Classical spins with Dzyaloshinskii–Moriya and pseudo-dipolar terms on the pyrochlore lattice, with J₁, D₁, J₂ and P₂

The infinite pyrochlore lattice has sites (0,0,0), (1,1,0), (1,0,1), (0,1,1), repeated with periods (2,2,0), (2,0,2) and (0,2,2), with metric R² = x² + y² + z². Each site has a classical unit vector S in three dimensions, and each pair of class 1 has the energy J₁ S·S′ + D₁ n·(S×S′) and each pair of class 2 has the energy J₂ S·S′ + P₂(n·S)(n·S′). For the separation (x, y, z) from S to S′, n is the shortest integer vector along it.

class | R² | example | pairs per site
1 | 2 | (0,0,0) to (1,1,0) | 3
2 | 6 | (0,0,0) to (2,−1,1) | 6

Bound the ground-state energy per site, E₀, for (J₁, D₁, J₂, P₂) = (−5, −6, −1, 2), (5, 2, 3, −1), (5, 1, −2, 1) and (−5, −6, 3, 1).

Decimal bounds are rounded outwards (lower ones down, upper ones up). Gaps come from the printed bounds.

The Luttinger–Tisza method relaxes |S| = 1 on every site to ⟨|S|²⟩ = 1 on average. The energy is then a quadratic form in Fourier modes, so E₀ ≥ min λ(k), where λ is the lowest eigenvalue of Λ = ½ Σ M e^(ik·r), summed over the separations r from one sublattice to another, with M the matrix of a bond S·MS′. Here k·r = ux + vy + wz, and the sublattices are those of (0,0,0), (0,1,1), (1,0,1) and (1,1,0). The entries of Λ are too long to list.

Symmetric points of the zone, with some exact eigenvalues, are:
k₁ = (0°, 0°, 0°): −J₁ − 2J₂ − 10P₂ (×3), 2P₂ − J₁ − 2J₂ (×2), 8P₂ − J₁ − 2J₂, and six more
k₂ = (90°, 0°, 0°): J₁ − 2D₁ − 2J₂ − 4P₂, J₁ + 2D₁ − 2J₂ − 4P₂, 2J₂ − J₁ (×2), and eight more
k₃ = (90°, 45°, 0°)
k₄ = (45°, 45°, 45°)

For (−5, −6, −1, 2), the largest singular value of M is √97 in class 1 and 11 in class 2, so term by term E₀ ≥ −3·√97 − 6·11 ≥ −95.55.
In floating point, λ = −13, −23, −28.1320, −31.6719 at the symmetric points. The least found is −31.6719, at k₄. A grid of N steps along each reciprocal period misses at most B(2π/N)²/8, where B sums bounds on Λ's second derivatives in those phases. With B = 339/4, the grids N = 8, 64, 8192 (refined only where needed, in interval arithmetic) each have the least λ = −31.6719, and so prove E₀ ≥ −38.3, −31.78, −31.6720, in 60 s. The eigenvector at (45°, 45°, 45°) would need |S|² = (0, 4/3, 4/3, 4/3) on the sublattices.
Noncoplanar spins, optimized in the 32-site cell with periods (4,4,0), (4,0,4), (0,4,4) (directions not listed), have energies per site, coupling by coupling, of (−9.24297, −0.07066, 0, −21.47286) and E ≤ −30.7864. So −31.6720 ≤ E₀ ≤ −30.7864. Relative to the size of the upper bound, the gaps were 210% (terms) and 2.9% (Luttinger–Tisza).

For (5, 2, 3, −1), the largest singular value of M is √33 in class 1 and 3 in class 2, so term by term E₀ ≥ −3·√33 − 6·3 ≥ −35.24.
Here λ = −19, −9, −9.6872, −11.9289 at the symmetric points. The least found is −19, at k₁. With B = 177/4, the grids N = 8, 64, 8192 each have the least λ = −19, and so prove E₀ ≥ −22.5, −19.054, −19.0001, in 1 s.
Noncoplanar spins with periods (2,2,0), (2,0,2), (0,2,2), pointing along [1,1,1] at (0,0,0); [−1,−1,1] at (1,1,0); [−1,1,−1] at (1,0,1); [1,−1,−1] at (0,1,1), have energies (−5, 0, −6, −8) and E = −19. So −19.0001 ≤ E₀ ≤ −19. The gaps were 85% (terms) and 0.00053% (Luttinger–Tisza, all from the grid and rounding).

For (5, 1, −2, 1), the largest singular value of M is √27 in class 1 and 4 in class 2, so term by term E₀ ≥ −3·√27 − 6·4 ≥ −39.59.
Here λ = −11, −9, −8.7814, −13.1521 at the symmetric points. The least found is −13.1521, at k₄. With B = 81/2, the grids N = 8, 64, 8192 each have the least λ = −13.15207, and so prove E₀ ≥ −16.3, −13.201, −13.1521, in 10 s. The eigenvector at (45°, 45°, 45°) would need |S|² = (0.046, 1.318, 1.318, 1.318) on the sublattices.
Noncoplanar spins, optimized in the 16-site cell with periods (2,0,2), (2,4,−2), (−2,4,2) (directions not listed), have energies (−4.7052, −0.4280, −0.1341, −6.5892) and E ≤ −11.8565. So −13.1521 ≤ E₀ ≤ −11.8565. The gaps were 234% (terms) and 11% (Luttinger–Tisza).

For (−5, −6, 3, 1), the largest singular value of M is √97 in class 1 and 9 in class 2, so term by term E₀ ≥ −3·√97 − 6·9 ≥ −83.55.
Here λ = −11, −27, −28.0161, −20.7916 at the symmetric points. The least found is −28.0441, at k = (90°, 41.1°, 0°). With B = 291/4, the grids N = 8, 64, 8192 have the least λ = −28.0161, −28.0418, −28.04406, and so prove E₀ ≥ −33.7, −28.130, −28.0441, in 30 s. The eigenvector there is elliptical, with axis ratio 0.45 on the first sublattice.
Noncoplanar spins, optimized in the 16-site cell with periods (4,0,0), (0,4,0), (2,2,4) (directions not listed), have energies (−4.8675, −12.1116, −5.8410, −4.5958) and E ≤ −27.4159. So −28.0441 ≤ E₀ ≤ −27.4159. The gaps were 205% (terms) and 2.3% (Luttinger–Tisza).